Casimir bounds for spins 5/2 on a centred tetrahedron

All 5 sites have spin s = 5/2. H = Σ J Sᵢ·Sⱼ over 10 bonds:
J = 2 on 1–2, 1–3, 1–4, 2–3, 2–4, 3–4
J = 1 on 1–5, 2–5, 3–5, 4–5
Bound E₀, the lowest of its 7776 energies, by splitting H into solvable pieces.

Bounds are rounded outwards (lower ones down, upper ones up). Gaps come from the printed bounds.

If H is a sum of pieces, E₀ is at least the sum of their lowest eigenvalues. S(A) sums the spins on the sites A, so S(A)² = Σ s(s+1) + 2Σ Sᵢ·Sⱼ. Two such spins of sizes a and b, coupled to c (written a ⊗ b → c), have S(A)·S(B) = [c(c+1) − a(a+1) − b(b+1)]/2. Images are under the 24 symmetries generated by (3 4), (1 2) and (2 3).

Minimizing each bond, E₀ ≥ −6×2×(5/2)×(5/2 + 1) − 4×(5/2)×(5/2 + 1) = −140. That would need S₁·S(2,3,4,5) = −4×8.75 = −35, below its minimum −27.5.

A star is a site with some of its neighbours. A linear program shares the couplings among stars:
  S₁·S(2,3,4,5) ≥ −(5/2)×(10 + 1) = −27.5; likewise S₂·S(1,3,4,5), S₃·S(1,2,4,5) and S₄·S(1,2,3,5)
Pairs in several pieces get their full J: 2×1 = 2 on 1–2 (and pairs equivalent by symmetry). So E₀ ≥ −4×27.5 = −110. No weights do better: ⟨Sᵢ·Sⱼ⟩ = −85/12 on 1–2, 1–3, 1–4, 2–3, 2–4, 3–4; −6.25 on 1–5, 2–5, 3–5, 4–5 obeys all such inequalities at this energy. But it makes S(1…5)² = 43.75 + 2×(−6×85/12 − 4×6.25) = −91.25, below its minimum 0.75.

Adding cliques:
  0.5 S(1…5)² ≥ 0.5×(1/2)×(3/2) = 0.375
  0.5 S(1,2,3,4)² ≥ 0
Pairs in several pieces get their full J: 2×1 = 2 on 1–2. Subtract the squares' s(s+1) terms, 4.5×8.75 = 39.375. So E₀ ≥ 0.375 − 39.375 = −39. Bicliques such as S(1,2)·S(3,4,5) gain nothing.

S(A)², S(B)² and S(A)·S(B) commute, so mixed pieces are solvable too, bonded or not:
  S₅·S(1,2,3,4) + S(1,2,3,4)² is least at 5/2 ⊗ 1 → 3/2: (−3.5) + 2 = −1.5
Subtract the squares' s(s+1) terms, 4×8.75 = 35. So E₀ ≥ −1.5 − 35 = −36.5.

Any state's mean energy bounds E₀ from above. A collinear state with 2, 3 down frustrates 1–4, 1–5, 2–3, 4–5 and gives −4×12.5 − 2×6.25 + 2×6.25 + 2×12.5 = −25. In a coupled state Sᵢ acts as gᵢS(A) (projection theorem), with g = 1 at first. Joining A to B adds the energy K times the product S(A)·S(B), where K = Σ J gᵢgⱼ over the bonds between them:
  Align S(1,3) to 5: g = 1/2, inner bonds 2×6.25 = 12.5.
  Align S(2,4) to 5: g = 1/2, inner bonds 2×6.25 = 12.5.
  S(1,3) with S(2,4), 5 ⊗ 5 → 1: product (2 − 30 − 30)/2 = −29, K = 4×2×(1/2)×(1/2) = 2, energy −58; g scales by 1/2 and 1/2.
  S(1,2,3,4) with S₅, 1 ⊗ 5/2 → 3/2: product (3.75 − 2 − 8.75)/2 = −3.5, K = 4×1×(1/4) = 1, energy −3.5.
So E₀ ≤ 2×12.5 − 58 − 3.5 = −36.5, with S = 3/2.

method | certified E₀ | relative gap to −36.500
10 bonds | ≥ −140.000 | 284%
+ 55 stars | ≥ −110.000 | 201%
+ 16 cliques | ≥ −39.000 | 6.8%
+ 25 bicliques | ≥ −39.000 | 6.8%
1 piece as above | ≥ −36.500 | 0
SDP, ⟨O†O⟩ ≥ 0 for O linear in the spins (2 moments, <0.1 s) | ≥ −37.188 | 1.9%
SDP, O quadratic (9 moments, <0.1 s) | ≥ −36.563 | 0.17%
collinear | ≤ −25.000 | 32%
coupled | ≤ −36.500 | 0

The bounds meet: E₀ = −36.5 exactly, and the coupled state minimizes every piece of the last split at once.